A donor and its image at an impenetrable interface

Let r₁ and r₂ be the distances from z = −0.25 and z = 0.25 on the axis. An electron is kept to z > 0, with ψ = 0 on the boundary and H = −½∇² − 0.8/r₁ − 1/r₂ (its own image is neglected), in effective atomic units. Enclose E, the lowest level that is even in y, in the continuum (y, z) plane.

Bounds are rounded outwards (lower ones down, upper ones up), as are the least and greatest ratios before they are added. Gaps come from the printed numbers.

Removing the wall and merging the charges gives E ≥ −162/25. Dropping the image and moving the wall up to the nucleus instead gives E ≤ −2/9.

With ξ, η = (r₁ ± r₂)/0.5 and ψ = f(ξ)g(η), 2r₁r₂(H − ε)ψ/ψ = α(ξ) + β(η), where
  αf = (1 − ξ²)f″ − ξf′ − (0.125εξ² + 0.9ξ)f,
  βg = (η² − 1)g″ + ηg′ + (0.125εη² − 0.1η)g.
For positive f and g that vanish at the wall, min α + min β ≥ 0 proves E ≥ ε, and max α + max β ≤ 0 proves E ≤ ε, since (H − ε)ψ/ψ then has one sign (Barta). Write ε = −p²/0.125. Put t = (ξ − 1)/(ξ + 1) in f and η = 1 − t in g, with derivatives in t from now on. The form f = e^(−pξ)(ξ + 1)^σ u(t), with σ = 0.45/p − 0.5, keeps α bounded. When a quotient's numerator and denominator are expanded in t^j(1 − t)^(n − j), it is a weighted mean of the ratios of their coefficients.

At p = 0.367:
  269378αu = −(269378t − 538756t² + 269378t³)u″ − (134689 − 542980.904t + 12845t²)u′ − (205101.720558 + 44239t)u,
  u = 11 + t,
  α = (−2390807.926138 − 148749.816558t − 57084t²)/[269378(11 + t)],
  with ratios −2390807.926138/2963158 ≈ −0.80684, −4930365.668834/6195694 ≈ −0.79577, −2596641.742696/3232536 ≈ −0.80328.
  βg = −(2t − t²)g″ − (1 − t)g′ − (0.234689 − 0.369378t + 0.134689t²)g, and a finite β needs g″(1) = 0,
  g = (1 − t)(200 − 9t + 3t² + t³) = 200 − 209t + 12t² − 2t³ − t⁴,
  β = (162.0622 + 3.987801t − 24.966269t² + 18.085646t³ − 0.034689t⁴ − 0.134689t⁵)/(200 − 9t + 3t² + t³),
  with ratios 162.0622/200 ≈ 0.81031, 814.298801/991 ≈ 0.82169, 1611.606935/1967 ≈ 0.81932, 1587.735645/1956 ≈ 0.81173, 787.5/975 ≈ 0.80769, 159/195 ≈ 0.81538.
Since −0.8069 + 0.8076 > 0, E ≥ −1.0776.

At p = 0.362:
  32761αu = −(32761t − 65522t² + 32761t³)u″ − (16380.5 − 64270.928t + 452.5t²)u′ − (25504.535516 + 5918t)u,
  u = 11 + t,
  α = (−296930.390676 − 26331.607516t − 6370.5t²)/[32761(11 + t)],
  with ratios −296930.390676/360371 ≈ −0.8240, −620192.388868/753503 ≈ −0.8231, −329632.498192/393132 ≈ −0.8385.
  βg = −(2t − t²)g″ − (1 − t)g′ − (0.231044 − 0.362088t + 0.131044t²)g,
  g = (1 − t)(240 − 11t + 4t² + t³) = 240 − 251t + 15t² − 3t³ − t⁴,
  β = (195.54944 − 0.557396t − 21.357704t² + 18.658792t³ − 0.162088t⁴ − 0.131044t⁵)/(240 − 11t + 4t² + t³),
  with ratios 195.54944/240 ≈ 0.8148, 977.189804/1189 ≈ 0.8219, 1931.907112/2360 ≈ 0.8186, 1906.735704/2347 ≈ 0.8124, 948.6/1170 ≈ 0.8108, 192/234 ≈ 0.8205.
Since −0.823 + 0.822 < 0, E ≤ −1.0483.

Polynomials fitted to flatten α and β do better, and are checked exactly. Numerical solutions guide the fits and each ε. The ranges are taken at ε ≈ E, and gaps are relative to the free level's binding 2 for charge 1.
degree | range of α | range of β | lower | upper | relative gap | seconds
2 | 5.6e-4 | 0.23 | −1.15 | −0.79 | 0.18 | 0.1
3 | 9.5e-5 | 0.026 | −1.079 | −1.040 | 0.020 | 0.1
4 | 2.0e-5 | 0.0054 | −1.0654 | −1.0570 | 0.0042 | 0.1
6 | 1.3e-6 | 1.8e-4 | −1.06164 | −1.06135 | 1.5e-4 | 0.1
8 | 1.1e-7 | 6.1e-6 | −1.0615073 | −1.0614978 | 4.8e-6 | 0.1
11 | 4.0e-9 | 3.5e-8 | −1.061502626 | −1.061502566 | 3.0e-8 | 0.2
α and β approach the separation constants −0.8153 and 0.8153 (uncertified).

Varying the nucleus's z:
nucleus's z | lower | upper
0.175 | −0.8717 | −0.8716
0.225 | −0.9883 | −0.9882
0.25 | −1.0616 | −1.0615
0.35 | −1.4077 | −1.4076